Cluster expansion of a lattice gas on the body-centred tetragonal lattice: how to share the energy among clusters

The infinite body-centred tetragonal lattice consists of the integer points (x, y, z) with all three coordinates even or all odd, with metric R² = x² + y² + 3z². Each site has an occupation n = 0 or 1, and H = Σ V nᵢnⱼ + Σ W nᵢnⱼnₖ − Σ μ nᵢ, counting each pair once, with couplings labelled by symmetry class. W acts on every image of the triangle (0,0,0), (2,0,0), (1,1,1) (8 per site).

class | R² | example | pairs per site
1 | 4 | (0,0,0) to (2,0,0) | 2
2 | 5 | (0,0,0) to (1,1,1) | 4
3 | 8 | (0,0,0) to (2,2,0) | 2

Bound the ground-state energy per site, E₀, for (V₁, V₂, V₃, W, μ) = (8, 8, −2, −1, 12), (5, 4, 3, 2, 27) and (5, 1, 2, 2, 58).

With spatial averages θ = ⟨n⟩, P = ⟨nᵢnⱼ⟩ and T = ⟨nᵢnⱼnₖ⟩, the energy per site is E = 2V₁P₁ + 4V₂P₂ + 2V₃P₃ + 8WT − μθ. If a cluster's energy ε averages to E over its symmetry images, then E₀ ≥ min ε. Equal shares divide each coefficient by the number of such terms in the cluster. Optimized shares, from a linear program, move weight between terms that are congruent under the lattice's symmetries. Consistent marginals also allow differences of congruent products that are not in H, which average to zero too. Every bound is checked exactly on all states. The clusters need not be nested, and a site's letter also stands for its value.

sites | cluster | terms in θ, P₁, P₂, P₃, T | states up to symmetry
6 | a (1,1,−1), b (0,0,0), c (2,0,0), d (0,2,0), e (2,2,0), f (1,1,1) | 6, 4, 8, 2, 8 | 18
9 | a (0,−2,0), b (−2,0,0), c (0,0,0), d (2,0,0), e (0,2,0), f (−1,−1,1), g (1,−1,1), k (−1,1,1), l (1,1,1) | 9, 8, 12, 6, 16 | 102
10 | a (−1,1,−1), b (1,1,−1), c (−2,0,0), d (0,0,0), e (2,0,0), f (−2,2,0), g (0,2,0), k (2,2,0), l (−1,1,1), m (1,1,1) | 10, 9, 16, 4, 20 | 204
13 | a (0,0,0), b (2,0,0), c (0,2,0), d (2,2,0), e (1,−1,1), f (−1,1,1), g (1,1,1), k (3,1,1), l (1,3,1), m (0,0,2), o (2,0,2), p (0,2,2), r (2,2,2) | 13, 12, 24, 8, 32 | 708

The 6-site cluster can be checked by hand. The table below lists its states up to symmetry, with their sums of the terms in θ, P₁, P₂, P₃, T, and their energies.
For (8, 8, −2, −1, 12), equal shares for (θ, P₁, P₂, P₃, T) are (−2, 4, 4, −2, −1), which gives ε₁ ≥ −6. Adding −(2/3)(a + f) + (1/3)(b + c + d + e), which averages to 0, gives ε₁′ ≥ −16/3.
For (5, 4, 3, 2, 27), equal shares are (−9/2, 5/2, 2, 3, 2), which gives ε₂ ≥ −19/2. Adding (6/5)(a + f) − (3/5)(b + c + d + e), which averages to 0, gives ε₂′ ≥ −77/10.
For (5, 1, 2, 2, 58), equal shares are (−29/3, 5/2, 1/2, 2, 2), which gives ε₃ ≥ −104/3. Adding (10/3)(a + f) − (5/3)(b + c + d + e), which averages to 0, gives ε₃′ ≥ −94/3.

abcdef | sums of its terms | ε₁ | 3ε₁′ | 2ε₂ | 10ε₂′ | 6ε₃ | 6ε₃′
000000 | 0, 0, 0, 0, 0 | 0 | 0 | 0 | 0 | 0 | 0
000001 | 1, 0, 0, 0, 0 | −2 | −8 | −9 | −33 | −58 | −38
000010 | 1, 0, 0, 0, 0 | −2 | −5 | −9 | −51 | −58 | −68
000011 | 2, 0, 1, 0, 0 | 0 | −1 | −14 | −64 | −113 | −103
000110 | 2, 1, 0, 0, 0 | 0 | 2 | −13 | −77 | −101 | −121
000111 | 3, 1, 2, 0, 1 | 5 | 15 | −10 | −50 | −141 | −141
001100 | 2, 0, 0, 1, 0 | −6 | −16 | −12 | −72 | −104 | −124
001101 | 3, 0, 2, 1, 0 | 0 | 0 | −13 | −65 | −156 | −156
001110 | 3, 2, 0, 1, 0 | 0 | 3 | −11 | −73 | −132 | −162
001111 | 4, 2, 3, 1, 2 | 8 | 25 | 0 | −6 | −157 | −167
011110 | 4, 4, 0, 2, 0 | 4 | 16 | −4 | −44 | −148 | −188
011111 | 5, 4, 4, 2, 4 | 14 | 44 | 19 | 83 | −146 | −166
100001 | 2, 0, 0, 0, 0 | −4 | −16 | −18 | −66 | −116 | −76
100011 | 3, 0, 2, 0, 0 | 2 | 3 | −19 | −77 | −168 | −138
100111 | 4, 1, 4, 0, 2 | 10 | 28 | −7 | −23 | −181 | −161
101101 | 4, 0, 4, 1, 0 | 6 | 16 | −14 | −58 | −208 | −188
101111 | 5, 2, 6, 1, 4 | 16 | 47 | 11 | 61 | −182 | −172
111111 | 6, 4, 8, 2, 8 | 24 | 72 | 42 | 210 | −144 | −144

For (8, 8, −2, −1, 12), take particles only where x + y + z ≡ 0 mod 4 (4-site cell, space group I4/mmm). Its moments (θ, P₁, P₂, P₃, T) are (1/4, 0, 0, 1/4, 0), so E₀ ≤ −4. The table gives a lowest state of each cluster under equal shares, and its lower bounds. Gaps, in brackets, are relative to the ordering energy (a uniformly random configuration’s energy minus this one’s), 4 + 4 = 8. Consistent marginals gain nothing over optimized shares on these clusters.

sites | lowest state | equal | optimized
6 | 001100 | −6 (25%) | −16/3 (17%)
9 | 110110000 | −8 (50%) | −4
10 | 0001010100 | −28/5 (20%) | −4
13 | 0000110110000 | −74/13 (21%) | −4

So E₀ = −4. On 6 sites equal shares pick 001100, which, averaged over the cluster's symmetries, gives ⟨b⟩ = 1/2 but ⟨a⟩ = 0, although these are congruent.

For (5, 4, 3, 2, 27), take particles only where 2x + y ≡ 0, 1 mod 5 (5-site cell, space group C2/m). Its moments are (2/5, 1/10, 1/10, 1/10, 0), so E₀ ≤ −38/5. Gaps, in brackets, are relative to the ordering energy, −7/2 + 38/5 = 41/10. An entry “same” repeats the bound to its left.

sites | lowest state | equal | optimized | marginals
6 | 100011 | −19/2 (46%) | −77/10 (2.4%) | same
9 | 010111100 | −109/12 (36%) | −38/5 | same
10 | 0110010101 | −187/18 (68%) | −77/10 (2.4%) | −23/3 (1.6%)
13 | 0011100000011 | −340/39 (27%) | −38/5 | same

So E₀ = −38/5. On 10 sites optimized shares still allow 0000011100 (1/10), 0001001000 (3/20), 0010110100 (1/10), 0100011001 (2/5), 0110010101 (1/10) and 1100010111 (3/20), which give ⟨ade⟩ = 1/10 but ⟨abc⟩ = 3/40.

For (5, 1, 2, 2, 58), take vacancies only where 3x − y ≡ 0 mod 8 (4-site cell, space group Immm). Its moments are (3/4, 1/2, 1/2, 5/8, 1/4), so E₀ ≤ −30. Gaps, in brackets, are relative to the ordering energy, −45/2 + 30 = 15/2. Consistent marginals gain nothing over optimized shares on these clusters.

sites | lowest state | equal | optimized
6 | 101101 | −104/3 (62%) | −94/3 (18%)
9 | 110111111 | −323/9 (79%) | −30
10 | 1110110111 | −1654/45 (90%) | −30
13 | 1111110111111 | −1412/39 (83%) | −30

So E₀ = −30.

The linear programs for the two largest clusters took 0.1 s on 10 sites and 0.3 s on 13 sites.